Lowest level of a nonomino with free, hard and attractive walls

· A B ·
C D E ·
F G H I

In the union of these 9 unit squares, a particle has the energy ∫|∇ψ|² + ∮αψ², so that ∂ψ/∂n + αψ = 0 on the boundary. Here α = −1 along the left of A; α = ∞ (hard, ψ = 0) along the right of BE; and α = 0 (free, or Neumann) on every other wall. Bound the lowest eigenvalue λ, in the continuum, and decide its sign. Also bound s = ∫ψ² over the wall with α = −1, for the normalized ground state.

Bounds are rounded outwards (lower ones down, upper ones up). Gaps and the bounds on s come from the printed numbers.

Along a straight run of squares, the energy per unit probability is at least the lowest level of an interval with the same length and end coefficients.

direction | runs | length | α at the ends | level ≥
along x | AB | 2 | −1, ∞ | −0.917
along x | CDE | 3 | 0, ∞ | 0.274
along x | FGHI | 4 | 0, 0 | 0
along y | ADG, BEH | 3 | 0, 0 | 0
along y | CF | 2 | 0, 0 | 0
along y | I | 1 | 0, 0 | 0

No square's two runs are cheaper than A's, so slicing gives λ ≥ −0.917.

From above, try a piecewise bilinear ψ with these corner values:

 · 20  7  0  ·
 8 11  6  0  ·
 8  7  4  0  1
 7  6  4  2  1

Summed over A to I, ∫|∇ψ|² = (700 + 256 + 46 + 154 + 160 + 12 + 40 + 64 + 10)/6 = 721/3 and ∫ψ² = (4690 + 508 + 2620 + 1840 + 304 + 1770 + 1012 + 256 + 40)/36 = 3260/9. The integral of ψ² is 247 where α = −1. So λ ≤ −3/163 ≤ −0.01840.

Hersch's method gives each shared edge its own number p, and adds p∫ψ² over that edge to the energy on one side and −p∫ψ² on the other, which changes nothing in total. Each square then separates into intervals with these Robin coefficients at their ends (α at walls), and λ is at least the lowest square's level. The table gives each interval's two coefficients and its ground state, with rounded constants and coordinates measured within the square, and adds up the exact levels, each rounded down.

square | x ends: ground state | y ends: ground state | level ≥
A | (−1, 1.16): sinh(0.976(1−x) + 1.2) | (1.03, 0): cos(0.870(1−y)) | −0.953 + 0.756 = −0.197
B | (−1.16, ∞): sinh(0.704(1−x)) | (0.36, 0): cos(0.566(1−y)) | −0.496 + 0.320 = −0.176
C | (0, −0.4): cosh(0.678x) | (0.29, 0): cos(0.514(1−y)) | −0.460 + 0.264 = −0.196
D | (0.4, 0.91): cos(1.07x − 0.36) | (0.32, −1.03): cosh(1.15y + 0.29) | 1.135 − 1.330 = −0.195
E | (−0.91, ∞): sin(0.515(1−x)) | (−0.06, −0.36): cosh(0.679y − 0.089) | 0.265 − 0.462 = −0.197
F | (0, 0.13): cos(0.353x) | (0, −0.29): cosh(0.566y) | 0.124 − 0.321 = −0.197
G | (−0.13, 0.35): cos(0.403x + 0.31) | (0, −0.32): cosh(0.598y) | 0.162 − 0.358 = −0.196
H | (−0.35, 0.18): cosh(0.497(1−x) + 0.38) | (0, 0.06): cos(0.243y) | −0.247 + 0.058 = −0.189
I | (−0.18, 0): cosh(0.437(1−x)) | (0, 0): 1 | −0.192

Hence λ ≥ −0.197, set by A, E and F. Subdividing tightens this. Each row below uses the optimal p on its grid for the lower bound, and Rayleigh–Ritz with piecewise biquadratic functions for the upper one. The best trial state's kinetic energy is 0.985. Graded parts grow as 1:3:5:… from both ends.

parts per side | numbers p | functions | lower | upper | gap/kinetic energy | time
1 | 11 | 46 | −0.195 | −0.109 | 8.7% | 9 ms
2 equal | 58 | 164 | −0.162 | −0.120 | 4.3% | 20 ms
4 graded | 260 | 616 | −0.141 | −0.127 | 1.4% | 30 ms
8 graded | 1096 | 2384 | −0.1330 | −0.1288 | 0.43% | 0.1 s
16 graded | 4496 | 9376 | −0.1306 | −0.1292 | 0.14% | 0.5 s

The attraction pulls λ below zero, which the bilinear trial state is the first to prove.

If α = −1 is changed to β, the old ground state shows that the new level is at most −0.1292 + (β + 1)s.

β | lower | upper | hence
−1.5 | −1.0352 | −1.0321 | s ≤ 1.82
−1.1 | −0.2566 | −0.2543 | s ≤ 1.28
−0.9 | −0.0329 | −0.0306 | s ≥ 0.963
−0.5 | 0.1728 | 0.1765 | s ≥ 0.604

The best biquadratic trial state has s = 1.11.